Ground state of 11 particles with the Yukawa repulsion exp(−2r)/r in a 2D quartic trap

11 identical classical particles move in 2 dimensions, each with the energy U = ρ⁴/4 at distance ρ from the centre. Each of the 55 pairs adds v = exp(−2r)/r, with r the straight-line distance. Enclose the lowest energy E₀ over all configurations.

Bounds are rounded outwards (lower ones down, upper ones up). Gaps come from the printed bounds.

The tangent in r² at r = 1.41 gives v ≥ 0.12301 − 0.040614r² (rounded outwards). As Σ_pairs r² ≤ 11 Σρ², each particle is left with U − 0.446754ρ² ≥ −0.19959, and E₀ ≥ 4.57. A regular 11-gon at ρ = 1.1 has the distances 0.62, 1.189, 1.663, 2.001, 2.178. Unrounded, they give v = 0.467, 0.0779, 0.0216, 0.00913, 0.00590, with U = 0.366, so E₀ ≤ 10.43.

The best of 600 numerical descents (one mirror line), with its particles grouped by ρ, and with distances and energies from the unrounded positions:
particles | ρ | azimuths φ (°) | nearest r | ΣU | Σv within
2 | 0.372 | 90 270 | 0.745 | 0.0096 | 0.3028
9 | 1.08 to 1.18 | 0 40 80 121 160 200 239 280 320 | 0.74 to 0.79 | 3.7402 | 2.9335
Pairs between rows add 1.9865. The total, verified and rounded up, gives E₀ ≤ 8.973.

Let K(x, x′) = Σ_m K_m(ρ, ρ′) cos m(φ − φ′). If each K_m is a positive semidefinite form in a few functions of ρ, then Σ_ij K, with i = j included, is a sum of squares. Subtracting it and sharing the one-body terms among the pairs gives E₀ ≥ 55 min [v − 2K(x, x′) + W(x) + W(x′)] with W = [U − K(x, x)]/10. With functions adapted to the trial configuration above, a semidefinite program picks K at sampled positions, and the minimum is then bounded rigorously on small cells, and far out by the growth of U. Its dual, the relaxed optimum, is a pair distribution that no configuration need have. The table gives its (uncertified) particle count and mean ρ in zones cut midway between the rows above. Gaps are relative to 11a|v′(a)| = 8.26, with a = 0.746 the median nearest distance.
functions for m = 0, 1, … | relaxed optimum | lower bound | gap | seconds
3 1 1 | 0.02 at 0.27, 10.98 at 0.97 | 6.15 | 34% | 4.2
4 2 1 1 1 | 0.38 at 0.42, 10.62 at 0.97 | 7.84 | 14% | 4.4
5 3 3 2 2 1 1 | 2.25 at 0.44, 8.75 at 1.13 | 8.854 | 1.4% | 5.1
6 5 4 4 3 3 2 2 1 1 1 | 2.51 at 0.44, 8.49 at 1.15 | 8.941 | 0.39% | 7.1
8 6 6 5 5 5 4 4 3 3 2 2 2 1 1 1 | 2.44 at 0.43, 8.56 at 1.15 | 8.951 | 0.27% | 9.3

A harmonic costs nothing on a thin ring where its own sum vanishes. On the trial's largest row, the unrounded angles give Σ_ij cos m(φ − φ′) = 1×10⁻⁶, 0.01, 2×10⁻⁵, 0.002, 0.004, 4×10⁻⁵, 0.09, 6×10⁻⁵, 80.69, 0.0001, 0.22, 0.0005, 0.02, 0.03 for m = 1 to 14. Of the best kernel's gap of 0.022 (with shares from unrounded values), 52% is the trial's Σ_ij K, led by m = 0 (29%) and m = 4 (21%). Passing from sampled positions to whole cells loses 10%, and the rest is pairs above the minimum.

The number n of particles with ρ < 0.75 is 2 in the trial and 2.44 in the best kernel's relaxed optimum. Once n is fixed, pairs with two, one or no particles there can have separate minima. For n = 2 a new kernel gives 1 × 0.129825 + 18 × 0.158814 + 36 × 0.16617 ≥ 8.970. One more kernel is made for n = 0 to 1 together and one for n = 3 to 11 together (29 s in all), and each n takes the best bound from any kernel, the earlier ones included:
n | E, at least
0 | 9.391
1 | 9.119
2 | 8.970
3 | 8.951
4 | 9.031
5 to 11 | 9.149
Bounds above 8.973 rule out all but n = 2 and 3 for a ground state. In all, 8.951 ≤ E₀ ≤ 8.973, a gap of 0.27% against the tangent's 53%.